A particle in a convex heptagon

The vertices are A(2, 0), B(6, 0), C(9, 2), D(8, 5), E(2, 7), F(0, 3) and G(0, 2). Bound the lowest eigenvalue λ of the continuum −∇² with hard walls.

Bounds are rounded outwards (lower ones down, upper ones up), and mean energies are rounded up. Gaps and errors come from the printed bounds.

Each side has a linear function d that vanishes on it, and a point's distance from it is d/|∇d|.

side | function | length | value at (4, 3) | length/distance
AB | d₁ = y | 4 | 3 | 4/3
BC | d₂ = 3y + 12 − 2x | √13 | 13 | 1
CD | d₃ = 29 − 3x − y | √10 | 14 | 5/7
DE | d₄ = 23 − x − 3y | 2√10 | 10 | 2
EF | d₅ = 2x + 3 − y | 2√5 | 8 | 5/4
FG | d₆ = x | 1 | 4 | 1/4
GA | d₇ = x + y − 2 | 2√2 | 5 | 4/5

The area is S = 44.5, the perimeter P = 25.393, and the last column adds up to Q = 7.3476. As 7d₁ + 2d₄ + d₅ = 49, the inradius is R ≤ 49/(7 + 2√10 + √5) ≤ 3.149. With j = 2.4048255… the first zero of J₀, the classical inequalities for convex regions give:

name | inequality | bound
Hersch | λ ≥ (π/2R)² | 0.2488
Makai | λ ≥ (πP/4S)² | 0.2008
Faber–Krahn | λ ≥ πj²/S | 0.4082
Pólya–Szegő | λ ≤ j²Q/2S | 0.4775
Pólya | λ ≤ (πP/2S)² | 0.8035

Next, |∇ψ|² = (1/10)(∂xψ + 3∂yψ)² + (1/10)(3∂xψ − ∂yψ)². The longest chords in these directions are (21/10)×(1, 3) (between A and (41/10, 63/10)) and (19/7)×(3, −1) (between C and (6/7, 33/7)). On a chord t×v, the squared derivative along v costs at least π²/t², so λ ≥ π²(10/441 + 49/3610) ≥ 0.3577.

Barta's bound is the infimum of −∇²φ/φ for a positive φ. With φ = d₁^0.3 d₂^0.7 d₃^0.4 d₄^0.8 d₅^0.9 d₇^0.6 that ratio is

0.21/d₁² + 2.73/d₂² + 2.4/d₃² + 1.6/d₄² + 0.45/d₅² + 0.48/d₇² − 1.26/(d₁d₂) + 0.24/(d₁d₃) + 1.44/(d₁d₄) + 0.54/(d₁d₅) − 0.36/(d₁d₇) − 1.68/(d₂d₃) + 7.84/(d₂d₄) + 8.82/(d₂d₅) − 0.84/(d₂d₇) − 3.84/(d₃d₄) + 3.6/(d₃d₅) + 1.92/(d₃d₇) − 1.44/(d₄d₅) + 3.84/(d₄d₇) − 1.08/(d₅d₇).

Exact Bernstein coefficients on 13 triangles show it to be at least 0.299. At (3.8, 2.9), where d = (2.9, 13.1, 14.7, 10.5, 7.7, 3.8, 4.7), it is 0.3003. This bound is below Faber–Krahn's.

Crouzeix–Raviart elements prove λ₂ ≥ 0.937, so Temple's bound is mean − variance/(0.937 − mean). The trial states are d₁d₂d₃d₄d₅d₆d₇ times a polynomial. The mean energy and variance below belong to the polynomial that is best for Temple, and Rayleigh's upper bound has its own.

degree | terms | mean | variance | Temple | Rayleigh | gap/Rayleigh | time
0 | 1 | 0.5320 | 0.1177 | 0.2413 | 0.5320 | 55% | 6 ms
1 | 3 | 0.49202 | 0.0883 | 0.2935 | 0.4784 | 39% | 7 ms
2 | 6 | 0.47721 | 0.07882 | 0.3057 | 0.4563 | 33% | 10 ms
4 | 15 | 0.47642 | 0.0610 | 0.3439 | 0.4452 | 23% | 20 ms
6 | 28 | 0.46713 | 0.04673 | 0.3676 | 0.4424 | 17% | 20 ms
8 | 45 | 0.4621 | 0.03855 | 0.3809 | 0.44142 | 14% | 40 ms

Lehmann–Goerisch with 856 quintic finite-element functions gives 0.4406730 ≤ λ ≤ 0.4406737. Measured from the latter, Temple's error at degree 8 is about 80 times Rayleigh's. At F, with 153.4°, ψ grows as r^1.17, but these polynomials as r².